22 + 6 + 1 unequal charges on the sphere S² with the logarithmic repulsion −ln r

29 classical particles lie on the unit sphere in ℝ³: 22 of kind A with charge q = 1, 6 of kind B with charge q = 2 and 1 of kind C with charge q = 10. A pair at chord distance r has the energy qq′ times −ln r. Enclose the lowest total energy E₀.

Bounds are rounded outwards (lower ones down, upper ones up). Unless stated otherwise, gaps come from the printed bounds, and shares of the gap are rounded so that they add up.

With t = x·y = 1 − r²/2, two unit charges have f(t) = −½ ln(2 − 2t). The zonal polynomials of S² are P₁ = t, P₂ = (3t² − 1)/2, P₃ = (5t³ − 3t)/2, P₄ = (35t⁴ − 30t² + 3)/8, … By the addition theorem, Σ_ij z_i z_j P_k(t_ij) ≥ 0 for any weights z.

First take z = q. Then any h = Σ c_k P_k ≤ f with c₁, c₂, … ≥ 0 gives E₀ ≥ [1936c₀ − 146h(1)]/2, as Σq = 44 and Σq² = 146. That is the Delsarte–Yudin problem for M = 968/73 ≈ 13.26 equal particles. If their low multipoles vanished, a particle's partners would have Σ t^j = M⟨t^j⟩ − 1, with the uniform average ⟨t^j⟩, that is −1, 3.4201, −1, 1.6521, −1, 0.8943, … The best h of degree m touches f at the nodes t of their Gauss or Radau rule, with weights w, and proves 73 Σ w f. The table uses the unrounded t and w.
m | t (w) | f(t) | lower bound
1 | −0.082 (12.26) | −0.3858 | −345.3
2 | −1 (2.99), 0.215 (9.27) | −0.6931, −0.2256 | −304.1
3 | −0.630 (5.82), 0.415 (6.44) | −0.5910, −0.07892 | −288.3
4 | −1 (1.19), −0.414 (5.75), 0.483 (5.32) | −0.6931, −0.5197, −0.01645 | −284.8
5 | −0.884 (2.11), −0.319 (5.14), 0.499 (5.02) | −0.6633, −0.4851, −0.0009208 | −284.4

A single h touches f at the same t for all pairs, whatever their charges. Instead give pairs of the kinds a and b their own h_ab = c_ab + Σ G_k[a, b] P_k ≤ f. If the matrices G_k are positive semidefinite, each multipole term T_k = ½ Σ_ij q_i q_j G_k[a_i, a_j] P_k(t_ij) is nonnegative, and E is a constant plus Σ_pairs qq′(f − h_ab) + Σ T_k. A certificate of degree 3, checked in interval arithmetic, is
h_AA = −0.2453 + 0.6446 P₁ + 0.2542 P₂ + 0.1115 P₃
h_AB = −0.24546 + 0.6348 P₁ + 0.2416 P₂ + 0.0974 P₃
h_AC = −0.272 + 0.5436 P₁ + 0.1492 P₂ + 0.0279 P₃
h_BB = −0.24651 + 0.6253 P₁ + 0.2299 P₂ + 0.0855 P₃
h_BC = −0.27564 + 0.5354 P₁ + 0.1419 P₂ + 0.0244 P₃
The lone C has no pair of its own, and G_k[C, C] = 0.4585, 0.0877, 0.007. The G_k pass an exact positivity test, with determinants 4.6×10⁻⁹, 6.7×10⁻⁹, 7.8×10⁻¹⁰. The constant is qq′c_ab for each pair, less ½q² Σ_k G_k[a, a] for each particle:
E₀ ≥ 231 × (−0.2453) + 264 × (−0.24546) + 220 × (−0.272) + 60 × (−0.24651) + 120 × (−0.27564) − 11 × 1.0103 − 12 × 0.9407 − 50 × 0.5532 = −279.23484.

Semidefinite programs give the best certificates. The middle columns are the dual optimum's nearest shell with at least 0.05 partners, as t (partners), and are uncertified.
degree | A around A | A around B | A around C | B around B | B around C | lower bound | seconds
1 | 0.032 (21) | 0.009 (22) | −0.224 (22) | −0.015 (5) | −0.253 (6) | −341.6 | 0.07
2 | 0.361 (16.87) | 0.331 (16.47) | −0.021 (14.67) | 0.299 (3.32) | −0.065 (6) | −298.3 | 0.08
3 | 0.589 (11.84) | 0.547 (10.29) | 0.03 (15.04) | 0.503 (3.45) | −0.017 (4.22) | −279.21 | 0.1
6 | 0.792 (6.18) | 0.73 (4.04) | 0.236 (10.1) | 0.664 (2.84) | 0.156 (2.47) | −266.72 | 0.3
9 | 0.841 (3.61) | 0.756 (5.27) | 0.304 (8.01) | 0.658 (1.34) | 0.172 (2.37) | −265.422 | 0.4
15 | 0.839 (3.56) | 0.766 (4.68) | 0.312 (8.61) | 0.681 (1.47) | 0.191 (1.48) | −265.3356 | 1.0
24 | 0.84 (3.35) | 0.766 (5.04) | 0.311 (9.53) | 0.681 (1.34) | 0.19 (0.78) | −265.3332 | 1.7

The best of 800 numerical descents (point group C1) has its nearest pairs in these ranges (up to four in a row).
pairs | t (partners) | energy of all such pairs
A around A | 0.87 to 0.79 (3.45), 0.64 to 0.36 (4), 0.3 to −0.99 (13.55) | −53.17491
A around B | 0.8 to 0.66 (4.67), 0.48 to 0.29 (4.33), 0.23 to 0.18 (0.33), 0.11 to −0.95 (12.67) | −59.53029
A around C | 0.33 to 0.3 (9), −0.11 to −0.23 (9), −0.61 to −0.66 (3), −0.96 (1) | −77.52808
B around B | 0.69 to 0.66 (1.67), 0.33 to 0.28 (0.67), 0.21 to 0.12 (1.33), −0.3 (0.33) | −10.18906
B around C | 0.21 (1), −0.35 (1), −0.6 (1), −0.75 to −0.76 (2) | −64.84420
So −265.3332 ≤ E₀ ≤ −265.2665. Relative to the correlation energy (the 92.40 saved over random positions), the gap is 21% with a single h of degree 5, and with matrices 83% at degree 1, 36% at 2, 15% at 3, 1.6% at 6, 0.17% at 9, 0.075% at 15 and 0.072% at 24.

From unrounded values, the last gap comes from f − h on AA pairs (20%), f − h on AB pairs (19%), T₉ (10%), T₁₁ (8%) and other terms, each no larger (43% in all). In the degree-24 certificate, the top eigenvectors of G₁, G₂, …, times the charges, weight a C 7.91, 4.52, 1.08, −1.24, −1.82, −0.87, 0.71 times as much as an A, against the charge ratio 10.